Moments of a positive wave function for a sextic potential in two dimensions

(a) A particle in two dimensions has H = −∇² + V with V = 4r⁶ + 8r⁴ − 4r² (ħ²/2m = 1). E₀ is its lowest energy with angular momentum ℓ = 1. Enclose E₀ by the method of Handy and Bessis, with no trial state.
(b) As in (a), with V = 4r⁶ + 8r⁴ − 6r².

Bounds are rounded outwards (lower ones down, upper ones up). Gaps and percentages come from the rounded numbers as printed.

(a) Writing ψ = re^(iθ)f(r) makes f a radial function in 4 dimensions, with ∇²f = f″ + 3f′/r and weight r³.

The lowest eigenfunction f is positive, so μₙ = (r²ⁿ e^(−r⁴/2 − r²), f) are moments of a positive measure; set μ₀ = 1. Moving H onto the test function gives Eμₙ = (H(r²ⁿ e^(−r⁴/2 − r²)), f), which fixes each next moment.

Eμ₀ = 8μ₀ + 4μ₁ gives μ₁ = (E − 8)/4. Now μ₁ ≥ 0, that is E ≥ 8.

Eμ₁ = −8μ₀ + 16μ₁ + 12μ₂ gives μ₂ = (E² − 24E + 160)/48. By Cauchy–Schwarz, μ₀μ₂ − μ₁² ≥ 0, that is −E² + 12E − 16 ≥ 0. Its real zeros are near 1.53 and 10.4721. It is negative for E ≥ 10.48, so E₀ < 10.48.

Eμ₂ = −24μ₁ + 24μ₂ + 20μ₃ gives μ₃ = (E³ − 48E² + 1024E − 6144)/960. By Cauchy–Schwarz, μ₁μ₃ − μ₂² ≥ 0, that is −E⁴ + 36E³ − 128E² − 2304E + 9728 ≥ 0. Its real zeros are near −7.69, 4.29, 10.0573 and 29.3. It is negative on [8, 10.05], so E₀ > 10.05.

Eμ₃ = −48μ₂ + 32μ₃ + 28μ₄ gives μ₄ = (E⁴ − 80E³ + 3520E² − 61952E + 350208)/26880. By Cauchy–Schwarz, μ₂μ₄ − μ₃² ≥ 0, that is −E⁶ + 76E⁵ − 1232E⁴ − 11008E³ + 266240E² − 1753088E + 7962624 ≥ 0. Its real zeros are near −15.0, 10.21834, 28.5 and 47.1. It is negative on [10.219, 10.48], so E₀ < 10.219.

So 10.050 ≤ E₀ ≤ 10.219, a gap of 1.6% of the height above the bottom of the well (10.6). Numerically (uncertified) E₀ ≈ 10.1680. On the same scale the lower bounds 8.000 and 10.050 miss it by 20% and 1.1%, and the upper bounds 10.480 and 10.219 by 2.9% and 0.48%.

(b) Eμ₀ = 8μ₀ + 2μ₁ gives μ₁ = (E − 8)/2. Now μ₁ ≥ 0, that is E ≥ 8.

Eμ₁ = −8μ₀ + 16μ₁ + 10μ₂ gives μ₂ = (E² − 24E + 144)/20. By Cauchy–Schwarz, μ₀μ₂ − μ₁² ≥ 0, that is −E² + 14E − 44 ≥ 0. Its real zeros are near 4.76 and 9.2361. It is negative for E ≥ 9.24, so E₀ < 9.24.

Eμ₂ = −24μ₁ + 24μ₂ + 18μ₃ gives μ₃ = (E³ − 48E² + 960E − 5376)/360. By Cauchy–Schwarz, μ₁μ₃ − μ₂² ≥ 0, that is −E⁴ + 38E³ − 264E² − 768E + 7104 ≥ 0. Its real zeros are near −4.79, 5.87, 9.06256 and 27.9. It is negative on [8, 9.062], so E₀ > 9.062.

Eμ₃ = −48μ₂ + 32μ₃ + 26μ₄ gives μ₄ = (E⁴ − 80E³ + 3360E² − 56832E + 296448)/9360. By Cauchy–Schwarz, μ₂μ₄ − μ₃² ≥ 0, that is −E⁶ + 78E⁵ − 1524E⁴ − 768E³ + 152064E² − 875520E + 2119680 ≥ 0. Its real zeros are near −10.4, 9.12497, 27.5 and 45.7. It is negative on [9.125, 9.24], so E₀ < 9.125.

So 9.062 ≤ E₀ ≤ 9.125, a gap of 0.62% of the height above the bottom of the well (10.1). Numerically (uncertified) E₀ ≈ 9.1065. On the same scale the lower bounds 8.000 and 9.062 miss it by 11% and 0.44%, and the upper bounds 9.240 and 9.125 by 1.3% and 0.18%.